Blume–Capel model on the 1/5-depleted square lattice, with J₁, J₁′, J₂′, h and D

The infinite 1/5-depleted square lattice consists of the integer points (x, y) with x + 2y not divisible by 5, with metric R² = x² + y². Each site has a spin S = 0 or ±1, and H = Σ J SᵢSⱼ + Σ D Sᵢ² − Σ h Sᵢ, counting each pair once, with couplings labelled by symmetry class.

class | R² | example | pairs per site
1 | 1 | (1,0) to (2,0) | 1
1′ | 1 | (0,1) to (1,1) | 1/2
2′ | 2 | (1,0) to (2,1), ends share 2 class-1 neighbours | 1/2

Bound the ground-state energy per site, E₀, for (J₁, J₁′, J₂′, h, D) = (−3, −1, 1, 1, 1), (4, −2, 4, 1, 3), (3, 2, 3, 7, 1) and (5, −3, 3, 8, 1).

With spatial averages M = ⟨S⟩, Q = ⟨S²⟩ and C = ⟨SᵢSⱼ⟩, the energy per site is E = J₁C₁ + (1/2)J₁′C₁′ + (1/2)J₂′C₂′ − hM + DQ. An inequality that holds in every state of a small cluster can be averaged over all the cluster's symmetry images. That makes it a linear constraint on these moments in any configuration, periodic or not. Below, a, b, c, … are the values on a cluster's sites, in order, and brackets give the classes of their pairs. Each step adds a constraint that the last optimum violates, and minimizes E again. The steps were picked from a wider search, with the final certificate known.

For (−3, −1, 1, 1, 1), E = −M + Q − 3C₁ − (1/2)C₁′ + (1/2)C₂′. Term by term, E ≥ −5 at the moments (M, Q, C₁, C₁′, C₂′) = (1, 0, 1, 1, −1).
On the site a (1,0), the integer N = a has ⟨N⟩ = M and ⟨N²⟩ = Q, so N(N−1) ≥ 0 gives L₁ = −M + Q ≥ 0. It was −1 at the last optimum; now linear programming gives E ≥ −4 at (1, 1, 1, 1, −1).
On (1,0), (2,1) [in class 2′], (a+b)(a+b−1) ≥ 0 gives L₂ = −M + Q + C₂′ ≥ 0. It was −1; now E ≥ −7/2 at (1, 1, 1, 1, 0).
On the sites of L₂, (a+b−1)(a+b−2) ≥ 0 gives L₃ = 1 − 3M + Q + C₂′ ≥ 0. It was −1, but (1/2, 1/2, 1, 1, 0) still reaches −7/2.
On (1,0), (2,0) [in class 1], (a−b)(a−b−1) ≥ 0 gives L₄ = Q − C₁ ≥ 0. It was −1/2; now E ≥ −13/4 at (1/2, 1, 1, 1, −1/2).
On the sites of L₂, −a − b + ab ≥ −1 in all 3² states, so L₅ = 1 − 2M + C₂′ ≥ 0. It was −1/2; now E ≥ −3 at (1, 1, 1, 1, 1).
The certificate is E + 3 = L₄ + (1/2)L₅ + 2(1 − C₁) + (1/2)(1 − C₁′), in which no term is negative. From above, a search of periodic cells suggests S = +1 everywhere. Per cell SᵢSⱼ sums to 4 over 4, 2 over 2 and 2 over 2 pairs, which matches the optimum, so E₀ = −3.
Relative to the ordering energy (a uniformly random configuration’s energy minus this one’s), 2/3 + 3 = 11/3, the gap went 55%, 27%, 14%, 14%, 6.8%, 0, and dropping one constraint reopens it to 14% (L₄) or 6.8% (L₅). For general couplings the multipliers are h − J₂′ on L₁, J₂′ − h + D on L₄, J₂′/2 on L₅, h − J₁ − J₂′ − D on (1 − C₁) and −J₁′/2 on (1 − C₁′). Varying h alone, the proof holds for 1 ≤ h ≤ 2.

For (4, −2, 4, 1, 3), E = −M + 3Q + 4C₁ − C₁′ + 2C₂′. With L₁ to L₅, E ≥ −6 at (−1, 0, −1, 1, −1).
On (0,1), (1,1) [in class 1′], (a−b)(a−b−1) ≥ 0 gives L₆ = Q − C₁′ ≥ 0. It was −1; now E ≥ −5 at (−1, 0, −1, 0, −1).
On the sites of L₄, (a+b)(a+b+1) ≥ 0 gives L₇ = M + Q + C₁ ≥ 0. It was −2; now E ≥ −4 at (0, 1, −1, 1, −1).
On the right triangle a (1,0), b (2,0), c (1,1) [ab, ac in class 1; bc in 2′], (a+b+c)(a+b+c−1) ≥ 0 gives L₈ = −3M + 3Q + 4C₁ + 2C₂′ ≥ 0. It was −3; now E ≥ −13/7 at (−3/7, 1, −4/7, 1, −1).
On the sites of L₈, (a+b+c)(a+b+c+1) ≥ 0 gives L₉ = 3M + 3Q + 4C₁ + 2C₂′ ≥ 0. It was −18/7; now E ≥ −1 at (0, 1, −1, 1, 1/2).
On the square a (1,0), b (2,0), c (1,1), d (2,1) [ab, ac, bd, cd in 1; ad, bc in 2′], N = a+b+c+d has ⟨N⟩ = 4M and ⟨N²⟩ = 4Q + 8C₁ + 4C₂′, so N(N−1) ≥ 0 gives L₁₀ = −M + Q + 2C₁ + C₂′ ≥ 0. It was −1/2; now E ≥ −1/5 at (−1/5, 1, −4/5, 1, 2/5).
On the sites of L₁₀, N = a+b+c+d has ⟨N⟩ = 4M and ⟨N²⟩ = 4Q + 8C₁ + 4C₂′, so N(N+1) ≥ 0 gives L₁₁ = M + Q + 2C₁ + C₂′ ≥ 0. It was −2/5; now E ≥ 0 at (0, 0, 0, 0, 0).
The certificate is E = L₆ + (3/2)L₁₀ + (1/2)L₁₁. Take S = −1 where 2x − y ≡ 2, 3 mod 5; otherwise S = +1 (4-site cell). Per cell SᵢSⱼ sums to −4 over 4, 2 over 2 and 2 over 2 pairs, and the moments are (0, 1, −1, 1, 1), so E₀ = 0.
Relative to the ordering energy, 2, the gap went 300%, 250%, 200%, 93%, 50%, 10%, 0, and dropping one constraint reopens it to 50% (L₆), 30% (L₁₀) or 10% (L₁₁).

For (3, 2, 3, 7, 1), E = −7M + Q + 3C₁ + C₁′ + (3/2)C₂′. With L₁ to L₁₁, E ≥ −7 at (1, 1, −1/2, −1, 1).
On the sites of L₄, −a − b + ab ≥ −1 in all 3² states, so L₁₂ = 1 − 2M + C₁ ≥ 0. It was −3/2; now E ≥ −4 at (1/2, 1/2, 0, −1, 0).
On the sites of L₁₀, N = a+b+c+d has ⟨N⟩ = 4M and ⟨N²⟩ = 4Q + 8C₁ + 4C₂′, so (N−1)(N−2) ≥ 0 gives L₁₃ = 1 − 6M + 2Q + 4C₁ + 2C₂′ ≥ 0. It was −1; now E ≥ −29/8 at (5/8, 5/8, 1/4, −1, 1/4).
On the sites of L₆, −a − b + ab ≥ −1 in all 3² states, so L₁₄ = 1 − 2M + C₁′ ≥ 0. It was −5/4; now E ≥ −5/2 at (1/2, 1, 0, 0, 0).
The certificate is E + 5/2 = (1/6)L₅ + (1/3)L₁₂ + (2/3)L₁₃ + L₁₄ + (1/3)(1 − Q). Take S = −1 where 2x − y ≡ 4 mod 5; otherwise S = +1 (4-site cell). Per cell SᵢSⱼ sums to 0 over 4, 0 over 2 and 0 over 2 pairs, which matches the optimum, so E₀ = −5/2.
Relative to the ordering energy, 2/3 + 5/2 = 19/6, the gap went 142%, 47%, 36%, 0, and dropping one constraint reopens it to 2.0% (L₅), 7.9% (L₁₂), 16% (L₁₃) or 36% (L₁₄). As C₂′ = (1/3)L₅ − (4/3)L₁₂ + (1/3)L₁₃ + (2/3)(1 − Q), any configuration within ε of E₀ has −4ε ≤ C₂′ ≤ 2ε.

For (5, −3, 3, 8, 1), E = −8M + Q + 5C₁ − (3/2)C₁′ + (3/2)C₂′. With L₁ to L₁₄, E ≥ −37/8 at (1/4, 1, −1/2, 1, 1/4).
On the square a (1,0), b (2,0), c (1,1), d (2,1), add these lines, whose means follow the arrows:
  −(a + b + c + d) → −4M
  ab + ac + bd + cd → 4C₁
  ad + bc → 2C₂′
Over 3⁴ states the least sum is −2, so L₁₅ = 1 − 2M + 2C₁ + C₂′ ≥ 0. It was −1/4; now E ≥ −9/2 at (1/2, 1, 0, 1, 0).
The certificate is E + 9/2 = (1/4)L₅ + L₆ + (5/2)L₁₂ + (5/4)L₁₅ + (1/2)(1 − C₁′). Take S = −1 where 3x + y ≡ 1, 4 mod 10; otherwise S = +1 (8-site cell). Per cell SᵢSⱼ sums to 0 over 8, 4 over 4 and 0 over 4 pairs, which matches the optimum, so E₀ = −9/2.
Relative to the ordering energy, 2/3 + 9/2 = 31/6, the gap went 2.4%, 0, and dropping one constraint reopens it to 24% (L₁₂) or 2.4% (L₁₅). Dropping just L₅ or L₆ costs nothing. The simpler choice of S = −1 where 2x − y ≡ 2, 3 mod 5; otherwise S = +1 (4-site cell) has moments (0, 1, −1, 1, 1), so the certificate's nonzero term is L₅ = 2, and it lies (1/4)·2 = 1/2 above the lower bound.

The searches whose results were kept took 0.2 s.